Levels of a spiked oscillator in two dimensions, bounded by its classical partition function

In the continuum in two dimensions, H = −∇² + V(r) (ħ = 1, mass ½), with V(r) = r² + 1/r^(5/2). Bound the lowest level E for |m| = 0, 1, 2, 5, 6, 7 and 9, from integrals of the Boltzmann factor e^(−tV). Errors, in brackets, are relative to the kinetic energy.

Bounds are rounded outwards (lower ones down, upper ones up). Errors come from the printed numbers, unless stated otherwise.

Dividing out r^|m| makes each of these levels a ground state in D = 2 + 2|m| dimensions. There the classical partition function is Z = cJ/t^(D/2), with J = ∫r^(D−1) e^(−tV) dr and c = 2^(1−D)/Γ(D/2). Golden–Thompson gives e^(−tE) ≤ Z for every t (Symanzik's bound). One can instead bound the kinetic energy by the density's entropy (log-Sobolev), and then use Gibbs' variational principle. That raises the bound to E ≥ (D ln(e/2) − ln Z)/t, which is exact for an oscillator. For comparison, Hardy's inequality gives E ≥ min[V + 0.25(D − 2)²/r²]. From above, ψ = e^(−tV/2) has the energy ⟨V⟩ + 0.25t²⟨V′²⟩, where V′ = 2r − 2.5/r^(7/2). Integrals are enclosed in interval arithmetic, and errors are measured from the middle of a validated node count's interval.

For m = 0, D = 2, c = 1/2 and 4.121 < E < 4.122, with a kinetic energy near 1.07.
- Symanzik, at t = 1.8: J ≈ 0.02008 and ln Z ≈ −5.189, so E ≥ 2.88 (116%).
- Log-Sobolev, at t = 1.2: J ≈ 0.08436, so tE is at least about 0.614 + 3.348, and E ≥ 3.30 (77%). Numerically, Gibbs' step causes 26% of the unrounded error.
- The trial state, at t = 0.59: ⟨V⟩ ≈ 3.146 and ⟨V′²⟩ ≈ 15.254, so E ≤ 4.48 (34%).

The log-Sobolev bound in the other sectors:
|m| | c | t | J | ln Z | lower
1 | 1/8 | 1.1 | 0.1979 | −3.890 | 4.65 (11%)
2 | 1/64 | 1.07 | 0.53632 | −4.9849 | 6.379 (1.5%)
5 | 1/245760 | 1.014 | 48.0587 | −8.62310 | 12.1354 (0.022%)
6 | 1/5898240 | 1.01 | 300.8475 | −9.953213 | 14.10807 (0.0079%)
7 | 1/165150720 | 1.007 | 2177.748 | −11.292127 | 16.08914 (0.0035%)
9 | 1/190253629440 | 1.004 | 163294.39 | −14.0082342 | 20.065030 (0.00086%)

The other two lower bounds, the trial state's upper bound, and the true level with its uncertified kinetic energy:
|m| | Hardy | Symanzik | trial state | E between | ⟨T⟩
1 | 2.76 (123%) | 3.74 (65%) | 5.12 (16%) | 4.842 and 4.843 | 1.69
2 | 4.39 (73%) | 4.92 (54%) | 6.55 (4.7%) | 6.4193 and 6.4194 | 2.78
5 | 10.13 (34%) | 9.02 (53%) | 12.1426 (0.10%) | 12.13667 and 12.13668 | 5.92
6 | 12.10 (29%) | 10.45 (53%) | 14.1112 (0.037%) | 14.108617 and 14.108618 | 6.93
7 | 14.08 (25%) | 11.90 (53%) | 16.0907 (0.016%) | 16.089418 and 16.089419 | 7.94
9 | 18.06 (20%) | 14.80 (53%) | 20.06547 (0.0036%) | 20.0651158 and 20.0651159 | 9.96

Hardy beats Symanzik for |m| = 5, 6, 7 and 9, but never beats log-Sobolev here.